Extinction rate of branching run-and-tumble particles

Each site of an infinite chain is empty (0) or holds a particle (moving right, R, or left, L). Strings of adjacent sites change as follows:
R → 0 and L → 0 at rate 1 each
R0 → 0R and 0L → L0 at rate 1 each
R → L and L → R at rate 0.75 each
R0 → RR and 0L → LL at rate 0.25 each
Bound the gap α above the empty state: the supremum of the rates at which the mean particle number decays exponentially from every finite start.

Bounds are rounded outwards (lower ones down, upper ones up). Percentages come from the printed bounds.

Let [w] count the occurrences of a pattern w, with * for any site, and let a prime denote the expected rate of change. Empty sites can be eliminated, as in [R0] = [R] − [RL] − [RR]. Then
[L]′ = −1.5[L] + 0.75[R] − 0.25[LL] − 0.25[RL]
[R]′ = 0.75[L] − 1.5[R] − 0.25[RL] − 0.25[RR]
[LL]′ = 0.25[L] − 4.75[LL] + 0.75[LR] + 0.5[RL] + 1.25[L*L] − 0.25[LLL] − 1.25[LRL] + [RLL]
[RL]′ = 0.75[LL] − 3.5[RL] + 0.75[RR] + 2.5[R*L] − 2.5[RLL] − 2.5[RRL]
[RR]′ = 0.25[R] + 0.75[LR] + 0.5[RL] − 4.75[RR] + 1.25[R*R] − 1.25[RLR] + [RRL] − 0.25[RRR]

Lower bounds. These equations need not close. It is enough to find a combination F, at least a multiple of the particle number, with F′ ≤ −γF in every finite configuration; then α ≥ γ.
- F = [L] + [R] has F′ = −0.75[L] − 0.75[R] − 0.25[LL] − 0.5[RL] − 0.25[RR]. On the configurations R, L, RR, RL, LR, LL, −F′/F is 0.75, 0.75, 0.88, 1.00, 0.75, 0.88. In general −F′ − 0.75F = 0.25[RR] + 0.5[RL] + 0.25[LL] ≥ 0, so α ≥ 0.75.
- F = 10[L] + 10[R] − [LL] − 2[RL] − [RR] = 9[R] + 9[L] + [0L] + [R0] has F′ = −7.75[L] − 7.75[R] + 0.75[LL] − 1.5[LR] + [RL] + 0.75[RR] − 1.25[L*L] + 0.25[LLL] + 1.25[LRL] − 5[R*L] − 1.25[R*R] + 4[RLL] + 1.25[RLR] + 4[RRL] + 0.25[RRR]. On the configurations R, L, RR, RL, LR, LL, −F′/F is 0.78, 0.78, 0.78, 0.81, 0.85, 0.78. In general −F′ − 0.77F = 0.05[R] + 0.05[L] + 0.02[RR] + 0.54[RL] + 1.5[LR] + 0.02[LL] + 1.25[R0R] + 5[R0L] + [RRR] + [RRL] + [RLL] + 1.25[L0L] + [LLL] ≥ 0, so α ≥ 0.77.

Upper bounds. Ending the process once its particles span more than 2 sites only speeds the decay. The shapes R, L, RR, RL, LR, LL then have the generator G = [[−2,0.75,0.25,0,0,0], [0.75,−2,0,0,0,0.25], [2,0,−4.75,0.75,0.75,0], [1,1,0.75,−3.5,0,0.75], [1,1,0.75,0,−6,0.75], [0,2,0,0.75,0.75,−4.75]]. The vector f = (15, 15, 14, 20, 10, 14) has −Gf = (15.25, 15.25, 14, 19, 9, 14) ≤ 1.02f, so α ≤ 1.02. Widths 1, 2, 3, 5, 7 with f optimized give 1.25, 1.02, 0.900, 0.821, 0.798 (the last in 2 s).

An F with F′ ≥ −γF likewise gives α ≤ γ. Linear programs over the patterns up to each length, verified in integers, give:
length | α ≥ | α ≤ | seconds
1 | 0.750 | 1.00 | 0.2
2 | 0.778 | 0.913 | 0.2
3 | 0.783 | 0.861 | 0.3
4 | 0.784 | 0.831 | 0.7
5 | 0.785 | 0.812 | 7

So 0.785 ≤ α ≤ 0.798, a width of 1.6% of the upper bound. Counts of single sites reach 94% of the upper bound.